3 + 2 unequal charges on the sphere S² with the long-range repulsion −r

5 classical particles lie on the unit sphere in ℝ³: 3 of kind A with charge q = 1 and 2 of kind B with charge q = 2. A pair at chord distance r has the energy qq′ times −r. Enclose the lowest total energy E₀.

Bounds are rounded outwards (lower ones down, upper ones up). Unless stated otherwise, gaps come from the printed bounds.

With t = x·y = 1 − r²/2, two unit charges have f(t) = −(2 − 2t)^(1/2). The zonal polynomials of S² are P₁ = t, P₂ = (3t² − 1)/2, P₃ = (5t³ − 3t)/2, P₄ = (35t⁴ − 30t² + 3)/8, … By the addition theorem, Σ_ij z_i z_j P_k(t_ij) ≥ 0 for any weights z.

First take z = q. Then any h = Σ c_k P_k ≤ f with c₁, c₂, … ≥ 0 gives E₀ ≥ [49c₀ − 11h(1)]/2, as Σq = 7 and Σq² = 11. That is the Delsarte–Yudin problem for M = 49/11 ≈ 4.455 equal particles. If their low multipoles vanished, a particle's partners would have Σ t^j = M⟨t^j⟩ − 1, with the uniform average ⟨t^j⟩, that is −1, 0.4848, −1, … The best h of degree m touches f at the nodes t of their Gauss or Radau rule, with weights w, and proves 5.5 Σ w f. The table uses the unrounded t and w.
m | t (w) | f(t) | lower bound
1 | −11/38 (3.45) | −1.606 | −30.513
2 | −1 (0.35), −0.210 (3.11) | −2.000, −1.556 | −30.407

A single h touches f at the same t for all pairs, whatever their charges. Instead give pairs of the kinds a and b their own h_ab = c_ab + Σ G_k[a, b] P_k ≤ f. If the matrices G_k are positive semidefinite, each multipole term T_k = ½ Σ_ij q_i q_j G_k[a_i, a_j] P_k(t_ij) is nonnegative, and E is a constant plus Σ_pairs qq′(f − h_ab) + Σ T_k. A certificate of degree 2, checked in interval arithmetic, is
h_AA = −1.36641 + 0.7418 P₁ + 0.1082 P₂
h_AB = −1.38517 + 0.6809 P₁ + 0.0634 P₂
h_BB = −1.41536 + 0.625 P₁ + 0.0372 P₂
The G_k pass an exact positivity test, with determinants 1.9×10⁻⁷, 5.5×10⁻⁶. The constant is qq′c_ab for each pair, less ½q² Σ_k G_k[a, a] for each particle:
E₀ ≥ 3 × (−1.36641) + 12 × (−1.38517) + 4 × (−1.41536) − 1.5 × 0.85 − 4 × 0.6622 = −30.30651.

Semidefinite programs give the best certificates. The middle columns are the dual optimum's nearest shell with at least 0.05 partners, as t (partners), and are uncertified.
degree | A around A | A around B | B around B | lower bound | seconds
1 | −0.025 (2) | −0.264 (3) | −0.56 (1) | −30.440 | 0.08
2 | 0.277 (1.46) | −0.236 (3) | −0.614 (1) | −30.3060 | 0.1
3 | 0.209 (1.63) | −0.206 (2.77) | −0.562 (1) | −30.2988 | 0.2
6 | 0.209 (1.63) | −0.206 (2.77) | −0.562 (1) | −30.2988 | 0.3
12 | 0.221 (1.61) | −0.21 (2.79) | −0.562 (1) | −30.2988 | 0.6

The best of 800 numerical descents (point group C2v) has its nearest pairs in these ranges (up to four in a row).
pairs | t (partners) | energy of all such pairs
A around A | 0.32 (1.33), −0.8 (0.67) | −4.2346
A around B | −0.14 (2), −0.45 (1) | −18.9035
B around B | −0.6 (1) | −7.1460
So −30.2988 ≤ E₀ ≤ −30.2841. Relative to the correlation energy (the 4.951 saved over random positions), the gap is 2.5% with a single h of degree 2, and with matrices 3.1% at degree 1, 0.44% at 2, 0.30% at 3, 0.30% at 6 and 0.30% at 12.

From unrounded values, the last gap comes from f − h on AB pairs (46%), f − h on AA pairs (20%), T₃ (16%), T₂ (12%) and other terms, each no larger (6% in all). In the degree-12 certificate, the top eigenvectors of G₁, G₂, …, times the charges, weight a B 1.82, 1.02, −0.43 times as much as an A, against the charge ratio 2.